Building the Kantorovich potential of three electrons on 9 sites of a square lattice

A finite lattice model has three electrons, at most one per site. The sites are A (2,0), B (1,1), C (1,2), D (2,2), E (3,2), F (4,2), G (0,3), H (1,3), J (3,3):

      A
    B
    C D E F
  G H   J

The Coulomb pair energy 60/r is rounded to w = 60, 42, 30, 27, 21, 20, 19, 17, 15 at squared distances r² = 1, 2, 4, 5, 8, 9, 10, 13, 17. The mean occupations are ρ = A 0.15, B 0.2, C 0.45, D 0.3, E 0.2, F 0.15, G 0.4, H 0.95, J 0.2. A plan is a mixture of configurations (lists of occupied sites) with these means, and V is the least mean repulsion of any plan. No quantum state with these occupations has less.

The pair energies are
   B  C  D  E  F  G  H  J
A 42 27 30 27 21 17 19 19
B    60 42 27 19 27 30 21
C       60 30 20 42 60 27
D          60 30 27 42 42
E             60 19 27 60
F                15 19 42
G                   60 20
H                      30

Given any potential u on the sites, call a configuration's repulsion minus its sum of u its net energy. If c is the lowest of the 84 net energies, averaging gives V ≥ c + Σ u_i ρ_i. Start from the potential of ρ less the one unit of charge nearest the site (its own first), rounded: u = A 40, B 56, C 89, D 74, E 52, F 37, G 66, H 84, J 51. The lowest is CGJ, with c = 89 − 89 − 66 − 51 = −117, so V ≥ −117 + 211.8 = 94.8.

If every lowest configuration has at most k electrons in a set S, but ρ(S) > k, raising u on S by δ gains δ(ρ(S) − k), until a fuller configuration ties. Each step scans many sets for an S with a large gain. It lists the configurations that are lowest, then one that ties with them soonest and its present net energy.
1. S = GH has ρ = 1.35 but gets 1 from CGJ. EGH has 2 there, at 106 − 52 − 66 − 84 = −96, so δ = 21. Now u = (40, 56, 89, 74, 52, 37, 87, 105, 51), c = −138, V ≥ 102.15.
2. S = BCH has ρ = 1.6 but gets 1 from CGJ, EGH. CFH has 2 there, at 99 − 89 − 37 − 105 = −132, so δ = 6. Now u = (40, 62, 95, 74, 52, 37, 87, 111, 51), c = −144, V ≥ 105.75.
3. S = ABCDEH has ρ = 2.25 but gets at most 2 from CFH, CGJ, EGH. BEH has 3 there, at 84 − 62 − 52 − 111 = −141, so δ = 3. Now u = (43, 65, 98, 77, 55, 37, 87, 114, 51), c = −150, V ≥ 106.5.
4. S = ABCDGJ has ρ = 1.7 but gets 1 from BEH, CEH, CFH, EGH. ACH has 2 there, at 106 − 43 − 98 − 114 = −149, so δ = 1. Now u = (44, 66, 99, 78, 55, 37, 88, 114, 52), c = −151, V ≥ 107.2.

The lowest configurations can now be mixed into ρ, and such a plan attains the bound:
probability | configuration | repulsion | sum of u
0.3 | DGH | 27 + 42 + 60 = 129 | 280
0.2 | BHJ | 30 + 21 + 30 = 81 | 232
0.15 | ACH | 27 + 19 + 60 = 106 | 257
0.15 | CFH | 20 + 60 + 19 = 99 | 250
0.1 | CEH | 30 + 60 + 27 = 117 | 268
0.05 | CEG | 30 + 42 + 19 = 91 | 242
0.05 | EGH | 19 + 27 + 60 = 106 | 257
Hence V = 0.3·129 + 0.2·81 + 0.15·106 + 0.15·99 + 0.1·117 + 0.05·91 + 0.05·106 = 107.2, which is 37.37 below the mean field, Σ_{i<j} w_ij ρ_i ρ_j = 144.57. Relative to that 37.37, the gap was 33% initially, 14% after step 1, 3.9% after step 2 and 1.9% after step 3.

Since c doesn't depend on ρ, the same u is a tangent bound for every other density:
charge moved | tangent bound | exact | an optimal plan
0.1 from A to D | 107.2 + 0.1·34 = 110.6 | 111 | 0.35 DGH + 0.2 CEH + 0.15 BHJ + 0.15 CFH + 0.05 ACH + 0.05 BDH + 0.05 CGJ
0.1 from B to J | 107.2 − 0.1·14 = 105.8 | 106.9 | 0.3 DGH + 0.15 CEH + 0.15 CFH + 0.1 AHJ + 0.1 BHJ + 0.05 ACH + 0.05 CGJ + 0.05 CHJ + 0.05 EGH
0.15 from H to D | 107.2 − 0.15·36 = 101.8 | 103.5 | 0.2 DGH + 0.15 ADH + 0.15 CFH + 0.1 BDH + 0.1 BHJ + 0.1 CEG + 0.1 CEH + 0.1 CGJ
0.45 from C to G | 107.2 − 0.45·11 = 102.25 | 103.95 | 0.3 DGH + 0.2 EGH + 0.15 AGH + 0.15 BHJ + 0.15 FGH + 0.05 BGJ